Gap of a valence-bond solid of spins 3 and 2

An infinite chain repeats the sites A, B, C, of spins 3, 2, 3. H = Σhᵢ has 3P(4) + P(5) on AB, 3P(4) + 3P(5) on BC and 2P(3) + P(4) + P(5) + 3P(6) on CA, where P(J) projects two neighbours on total spin J. Bound the bulk gap Δ.

All bounds are rounded outwards (lower ones down, upper ones up). The percentage width comes from the printed bounds, as does the percentage after “at least”, which is rounded down.

The ground state Ω has n = 2, 2, 4 spin-½ singlets on AB, BC, CA, which caps J at 3, 3, 2, and is unique by the AKLT argument. With x = Sᵢ·Sᵢ₊₁:
AB: J = 1, 2, 3, 4, 5 has x = −8, −6, −3, 1, 6, so h = −(x + 8)(x + 6)(x + 3)(17x − 107)/7560
BC: J = 1, 2, 3, 4, 5 has x = −8, −6, −3, 1, 6, so h = −(x + 8)(x + 6)(x + 3)(x − 7)/504
CA: J = 0, 1, 2, 3, 4, 5, 6 has x = −12, −11, −9, −6, −2, 3, 9, so h = −(x + 12)(x + 11)(x + 9)(131x³ − 1391x² + 1365x + 3402)/3742200

Upper bounds. The single mode ΣuᵢSᵢᶻΩ is orthogonal to Ω. Sᵢᶻ raises a bond's total spin J by at most 1, so the bond costs K|uᵢ − uᵢ₊₁|², with K the product of the top J's probability, the mean squared matrix element and the first penalty. Correlations are ⟨SᵢᶻSⱼᶻ⟩ = (Sᵢ+1)(Sⱼ+1)/3 times −n/(n+2) for each bond between.
bond | J: probability | squared element | K | −n/(n+2)
AB | 1: 9/25, 2: 2/5, 3: 6/25 | 3 → 4: 25/28 | 9/14 | −1/2
BC | 1: 9/25, 2: 2/5, 3: 6/25 | 3 → 4: 25/28 | 9/14 | −1/2
CA | 0: 5/21, 1: 10/21, 2: 2/7 | 2 → 3: 2 | 8/7 | −2/3
For uᵢ = (−1)ⁱ a cell has energy 68/7 and squared norm 216/5, so Δ ≤ 85/378. Optimizing a plane wave that alters Ω's matrix-product tensors on 1, 2 sites (28, 150 parameters, 0.1 s) gives Δ ≤ 0.2248, 0.157 at a phase per cell of π. On 1 site, waves with Sᶻ = 0, 1, 2 give 0.2248, 0.2248, 0.691.

On three sites the penalized spins of the two bonds overlap by 6j symbols. The lowest sectors of h₁ + h₂ with several states in which both bonds can be penalized:
sites | total spin | bond spins | overlaps | least nonzero level
ABC | 2 | 4,5 × 4,5 | [[41/140,√11/70], [√11/70,1/210]] | 0.9958
ABC | 3 | 4,5 × 4,5 | [[1/2,1/7], [1/7,1/42]] | 0.9301
ABC | 4 | 4,5 × 4,5 | [[9/14,√39/21], [√39/21,1/14]] | 0.5505
ABC | 5 | 4,5 × 4,5 | [[17/28,1/2], [1/2,1/6]] | 9408E⁴ − 94080E³ + 278468E² − 251472E + 31941 = 0, E = 0.1510
BCA | 2 | 4,5 × 3,4 | [[2√105/35,√55/35], [√1155/210,√5/70]] | 1372E⁴ − 12348E³ + 36561E² − 40411E + 14454 = 0, E = 0.7351
BCA | 3 | 4,5 × 3,4,5 | [[√77/14,1/2,1/7], [√77/21,1/7,1/42]] | 0.1651
BCA | 4 | 4,5 × 3,4,5,6 | [[√1155/210,69√55/770,4√105/105,√(13/2310)], [√5005/105,3√2145/385,√455/210,1/√6930]] | 0.9490
BCA | 5 | 4,5 × 3,4,5,6 | [[−√455/35,√(52/385),11√70/140,3√330/220], [√455/30,√5005/110,√70/30,1/√330]] | 3696E⁴ − 48048E³ + 218000E² − 396452E + 229629 = 0, E = 1.083
CAB | 2 | 3,4 × 4,5 | [[2√105/35,√1155/210], [√55/35,√5/70]] | 20580E⁴ − 144060E³ + 303653E² − 252455E + 72270 = 0, E = 0.6888
CAB | 3 | 3,4,5 × 4,5 | [[√77/14,√77/21], [1/2,1/7], [1/7,1/42]] | 0.1442
CAB | 4 | 3,4,5,6 × 4,5 | [[√1155/210,√5005/105], [69√55/770,3√2145/385], [4√105/105,√455/210], [√(13/2310),1/√6930]] | 0.7347
CAB | 5 | 3,4,5,6 × 4,5 | [[−√455/35,√455/30], [√(52/385),√5005/110], [11√70/140,√70/30], [3√330/220,1/√330]] | 1.065
Over all sectors, listed or not, the nonzero levels are at least 0.1509 on ABC; 0.1651 on BCA; 0.1442 on CAB. As H² ≥ Σ(hᵢ + hᵢ₊₁)² − Σhᵢ², and h² is at most its largest weight times h, H² ≥ γH holds with γ, set by AB, equal to 0.1442 + 0.1509 − 3, which is not positive.

Lower bounds. Let εₘ be the least nonzero level of m consecutive terms with open ends. Terms more than 1 apart commute, so their products are ≥ 0, and ‖h‖ ≤ 3. Squaring the block and adding its translates, as Knabe did, then gives Δ ≥ (mεₘ − 3)/(m − 1), which no length below makes positive. More flexibly, a semidefinite program makes Σᵢⱼhᵢhⱼ/(m − |i − j|) − γΣhᵢ/m + Y⊗1 − 1⊗Y ≥ 0 on the block, where Y acts on the excited states of m − 1 terms, within each total spin. Over all translates Y cancels and only distant products are missing, so H² ≥ γH and Δ ≥ γ.
m | largest matrix | εₘ ≥ | its total spin and sites | unknowns in Y | γ | seconds
2 | 5 | 0.1442 | 3, CAB | 8 | fails (≈ −1.8) | 0.4
3 | 27 | 0.1351 | 1, BCAB | 179 | fails (≈ −0.22) | 0.4
4 | 150 | 0.1474 | 4, ABCAB | 4742 | 0.0818 | 30

What mattered at m = 4. Each version of that inequality is limited by a worst block state (uncertified), whose products at distance 0, 1, … add up to about the best γ, in units of its energy. With Y = 0 it has 12, 38, 34, 16% of its energy on successive terms, whereas Y forces equal shares, on average over where the block starts.
version | % of its energy in the leading parts of h | products by distance | γ
Y = 0 | CA(3): 28, AB(4): 25, BC(4): 23, CA(4): 10, the rest: 14 | 2.335, −3.119, 0.362, 0.011 | none
no products beyond distance 1 | CA(3): 25, AB(4): 24, BC(4): 24, CA(4): 11, the rest: 16 | 2.364, −3.005 | none
full | CA(3): 34, BC(4): 23, AB(4): 22, CA(4): 10, the rest: 11 | 2.3241, −2.6259, 0.3615, 0.0222 | 0.0818

So 0.0818 ≤ Δ ≤ 0.157, a width of 48% of the upper bound. The bound from the best explicit u above is too high by at least 43%.